Three strictly correlated electrons in a dot of 15 squares

In the continuous plane, the density ρ is constant on unit squares, listed with their lowest corners: A (4,0) 0.5, B (2,1) 0.2, C (3,1) 0.25, D (4,1) 0.35, E (5,1) 0.45, F (0,2) 0.05, G (1,2) 0.1, H (2,2) 0.1, J (3,2) 0.15, K (4,2) 0.2, L (5,2) 0.25, M (2,3) 0.1, P (3,3) 0.1, Q (4,3) 0.15, R (3,4) 0.05. Pairs at distance d repel with w = 1/√(d² + 1). V is the least mean repulsion of any plan, a joint distribution of the 3 positions with density ρ.

Bounds on V are rounded outwards (lower ones down, upper ones up), and the constant κ is rounded up. Gaps come from the printed numbers.

With ∫rρ = (12.35, 5.7) and ∫r²ρ = 69.00, the mean d² of a pair is at most (69.00 − 185.01/3) = 7.33, which would need a fixed centre of mass. As w is falling and convex in d², V ≥ 1.039.

A plan on cell centres becomes a continuous one, with the same distances, when all particles slide together across their cells. This one gives V ≤ 1.241:
probability | cells | d² | repulsion, rounded
0.05 | ABK | 5, 4, 5 | 0.408 + 0.447 + 0.408 = 1.263
0.05 | ADM | 1, 13, 8 | 0.707 + 0.267 + 0.333 = 1.307
0.05 | ADP | 1, 10, 5 | 0.707 + 0.302 + 0.408 = 1.417
0.1 | AEJ | 2, 5, 5 | 0.577 + 0.408 + 0.408 = 1.393
0.05 | AFK | 20, 4, 16 | 0.218 + 0.447 + 0.243 = 0.908
0.1 | AGK | 13, 4, 9 | 0.267 + 0.447 + 0.316 = 1.030
0.05 | AHL | 8, 5, 9 | 0.333 + 0.408 + 0.316 = 1.057
0.05 | AJL | 5, 5, 4 | 0.408 + 0.408 + 0.447 = 1.263
0.15 | BDL | 4, 10, 2 | 0.447 + 0.302 + 0.577 = 1.326
0.05 | CEP | 4, 4, 8 | 0.447 + 0.447 + 0.333 = 1.227
0.15 | CEQ | 4, 5, 5 | 0.447 + 0.408 + 0.408 = 1.263
0.05 | CER | 4, 9, 13 | 0.447 + 0.316 + 0.267 = 1.030
0.05 | DEH | 1, 5, 10 | 0.707 + 0.408 + 0.302 = 1.417
0.05 | DEM | 1, 8, 13 | 0.707 + 0.333 + 0.267 = 1.307

For a lower bound, take any plan and round each coordinate up or down at random, independently and without bias, to a mesh of spacing h. That adds a variance of h²/6 on average, so if w″ ≤ κ the repulsion rises by at most κh²/6 for each pair and axis, or κh² in all. Here w″ peaks at d² = 1.5, and κ = 0.203 suffices. Whatever the plan, each cell's weight goes equally to its corners, giving node occupations m. So for any potential u on the nodes, the rounded plan costs at least the mesh bound, Σmu + min(repulsion − Σu), minimized over all their configurations. For h = 1, with an optimal u rounded:
y = 0, x = 4, 5: m = 0.125, 0.125; u = 0.4, 0.392
y = 1, x = 2, 3, 4, 5, 6: m = 0.05, 0.1125, 0.275, 0.325, 0.1125; u = 0.261, 0.466, 0.635, 0.618, 0.414
y = 2, x = 0, 1, 2, 3, 4, 5, 6: m = 0.0125, 0.0375, 0.1, 0.175, 0.2375, 0.3125, 0.175; u = 0.017, 0.126, 0.289, 0.502, 0.73, 0.686, 0.451
y = 3, x = 0, 1, 2, 3, 4, 5, 6: m = 0.0125, 0.0375, 0.075, 0.1125, 0.15, 0.15, 0.0625; u = 0, 0.101, 0.244, 0.385, 0.531, 0.496, 0.346
y = 4, x = 2, 3, 4, 5: m = 0.025, 0.0625, 0.075, 0.0375; u = 0.144, 0.244, 0.318, 0.29
y = 5, x = 3, 4: m = 0.0125, 0.0125; u = 0.101, 0.134
Rounded down, Σmu is 1.4724 and the minimum is −0.3533, with particles at (4, 1), (6, 2) and (4, 3).

Finer meshes, with upper bounds from sliding plans across cells of side h (the best of which stands for V in gap/V), give
h | nodes | mesh bound | κh², rounded up | V ≥ | V ≤ | gap/V | time
1 | 27 | 1.119 | 0.203 | 0.916 | 1.241 | 28% | 0.03 s
1/2 | 83 | 1.155 | 0.051 | 1.104 | 1.181 | 6.6% | 0.1 s
1/3 | 169 | 1.161 | 0.023 | 1.138 | 1.173 | 3.0% | 0.6 s
1/4 | 285 | 1.1639 | 0.0127 | 1.1512 | 1.1708 | 1.7% | 2 s

Averages over the finest plan (uncertified):
one electron in | the others' centre | nearest neighbour
A, around (4.5, 0.5) | (4.0, 2.4) | 1.9
B, around (2.5, 1.5) | (4.8, 2.0) | 2.3
C, around (3.5, 1.5) | (4.6, 2.4) | 1.9
D, around (4.5, 1.5) | (3.8, 2.2) | 1.8
E, around (5.5, 1.5) | (3.5, 2.2) | 1.8
F, around (0.5, 2.5) | (4.6, 1.7) | 3.7
G, around (1.5, 2.5) | (4.7, 1.5) | 3.0
H, around (2.5, 2.5) | (4.9, 1.5) | 2.4
J, around (3.5, 2.5) | (4.9, 1.3) | 2.1
K, around (4.5, 2.5) | (3.4, 1.4) | 1.8
L, around (5.5, 2.5) | (3.8, 1.4) | 2.0
M, around (2.5, 3.5) | (4.8, 1.3) | 2.7
P, around (3.5, 3.5) | (4.7, 1.3) | 2.4
Q, around (4.5, 3.5) | (4.1, 1.3) | 2.2
R, around (3.5, 4.5) | (4.5, 1.5) | 3.0